The saturation field of the spin-(½, 1, ½, 1) Heisenberg checkerboard ladder

Each cell n ∈ ℤ has spins aₙ, bₙ, cₙ and dₙ of lengths ½, 1, ½ and 1 (ħ = 1), and

H = H₀ − h Sᶻ_total, with H₀ = Σₙ [−aₙ·cₙ − bₙ·dₙ − cₙ·aₙ₊₁ − dₙ·bₙ₊₁ − aₙ·bₙ − cₙ·dₙ + 2 (aₙ·dₙ + bₙ·cₙ)].

Bracket h_sat, the least h at which the polarized state is a ground state.

Bounds and percentage ranges are rounded outwards (lower ends down, upper ends up), sometimes with a tiny safety margin. Excesses come from the printed numbers.

The polarized state has ⟨H₀⟩ = −2 × 1/4 − 2 × 1 − 2 × 1/2 + 2 × 2 × 1/2 = −1.5 per cell. A magnon (one spin lowered by a step) of momentum k costs an eigenvalue of h + T, where the Hermitian matrix T has

T_aa = 0, T_bb = 1.5, T_cc = 0, T_dd = 1.5, T_ab = −0.5√2, T_ac = −0.5 (1 + e^(−ik)), T_ad = √2, T_bc = √2, T_bd = −(1 + e^(−ik)), T_cd = −0.5√2.

With u = cos k, det(h + T) = h⁴ + 3h³ − 2.5uh² − 5.25h² + 4.5uh − 3h − 3u² − 1.125u + 4.125. This is h(h − 1.5)(h² + 4.5h − 1) at k = 0 and (h + 3)(h − 1.5)(h² + 1.5h − 0.5) at k = π. Over all k, the largest root in h occurs at k = 0. Below it a magnon lowers the energy, so h_sat ≥ h₁ = 1.5, where det(h + T) = −3(u − 1)(u + 1).

For each spin let ν = s − Sᶻ and β = S⁺/√(2s). Then, summing the quadratic form over sites, H = const + β†(h + T)β + V, with

V = Σₙ [−ν(aₙ)ν(cₙ) − ν(bₙ)ν(dₙ) − ν(cₙ)ν(aₙ₊₁) − ν(dₙ)ν(bₙ₊₁) − ν(aₙ)ν(bₙ) − ν(cₙ)ν(dₙ) + 2 [ν(aₙ)ν(dₙ) + ν(bₙ)ν(cₙ)] + (h + 1.5) ν(bₙ)(ν(bₙ) − 1)/2 + (h + 1.5) ν(dₙ)(ν(dₙ) − 1)/2].

Magnons attract through ν(aₙ)ν(cₙ), ν(bₙ)ν(dₙ), ν(cₙ)ν(aₙ₊₁), ν(dₙ)ν(bₙ₊₁), ν(aₙ)ν(bₙ) and ν(cₙ)ν(dₙ), so h₁ might not suffice.

N magnons that change H₀ by E prove h_sat ≥ −E/N. A site named twice is lowered twice. On Bloch sums of the magnon pairs a₁b₁, a₁c₁, b₁d₁ and c₁d₁ with momentum π, H₀ changes by [[0.5, √2, √2, 0], [√2, −1, 0, √2], [√2, 0, 2, √2], [0, √2, √2, 0.5]], with lowest level at most −2.7015, so h_sat ≥ 1.3507, not yet above h₁. Each row below limits the span from the first magnon to the last, in sites ordered a₁, b₁, c₁, d₁, a₂, …, which cramps the larger N.

N | greatest span | states | momentum | mean span | h_sat ≥ | above h₁?
2 | 48 | 194 | 0 | 2.5 | 1.6976 | yes
3 | 24 | 1200 | π | 7.6 | 1.6477 | yes
4 | 12 | 1288 | 0 | 6.5 | 1.6845 | yes
5 | 8 | 808 | 0 | 7.2 | 1.4212 | no
6 | 6 | 288 | 0 | 4.0 | 0.9630 | no

The two magnons favour a₁c₁ (30%), a₁b₁ (14%) and c₁d₁ (14%), with the rest spread over other configurations. A matrix-product state of bond dimension 16 has ⟨H₀⟩ ≤ −4.97309 and ⟨Sᶻ⟩ ≥ 1.00000 per cell, which gives h_sat ≥ (−1.5 + 4.97309)/(3 − 1.00000) ≥ 1.7365.

From above, H is the sum of the translates of

K = −a₂·c₂ − b₂·d₂ − c₂·a₃ − d₁·b₂ − a₂·b₂ − c₂·d₂ + 2 (a₂·d₂ + b₂·c₂) − h[(1/2) (aᶻ₂ + aᶻ₃ + dᶻ₁ + dᶻ₂) + bᶻ₂ + cᶻ₂],

whose polarized state lies below all its states with 1, 2, 3 and 4 magnons beyond h ≈ 3.00000, 2.418, 1.873 and 1.429 respectively (no larger number needs more than the highest of these), so h_sat ≤ 3.00001. Longer runs of sites, and added terms that cancel between translates, give these upper bounds:

best cluster tried of each length | equal shares | best terms added | excess over 1.7365 | time
d₁…a₃ | 3.00001 | 1.865 | 7.4% | 0.2 s
a₁…c₂ | 3.412 | 1.802 | 3.8% | 0.6 s
d₁…c₃ | 3.936 | 1.797 | 3.5% | 5 s

So 1.7365 ≤ h_sat ≤ 1.797, which exceeds h₁ by 15.7 to 19.8%. The lower bound comes from the matrix-product state, and the upper from the row d₁…c₃, by separate certificates that are not printed.

With coupling g on aₙ·dₙ + bₙ·cₙ, and 2, 3 and 4 magnons kept within spans of only 32, 16 and 10 sites, which can understate or hide their binding:

g | h₁ | reached at | from 2 to 4 magnons | best upper bound on d₁…c₃
3 | 3 | k = 0 | 3.1884 (N = 2) | 3.2964
4 | 4.5 | k = 0 | 4.6836 (N = 2) | 4.7962
6 | 7.5 | k = 0 | 7.6785 (N = 2) | 7.7960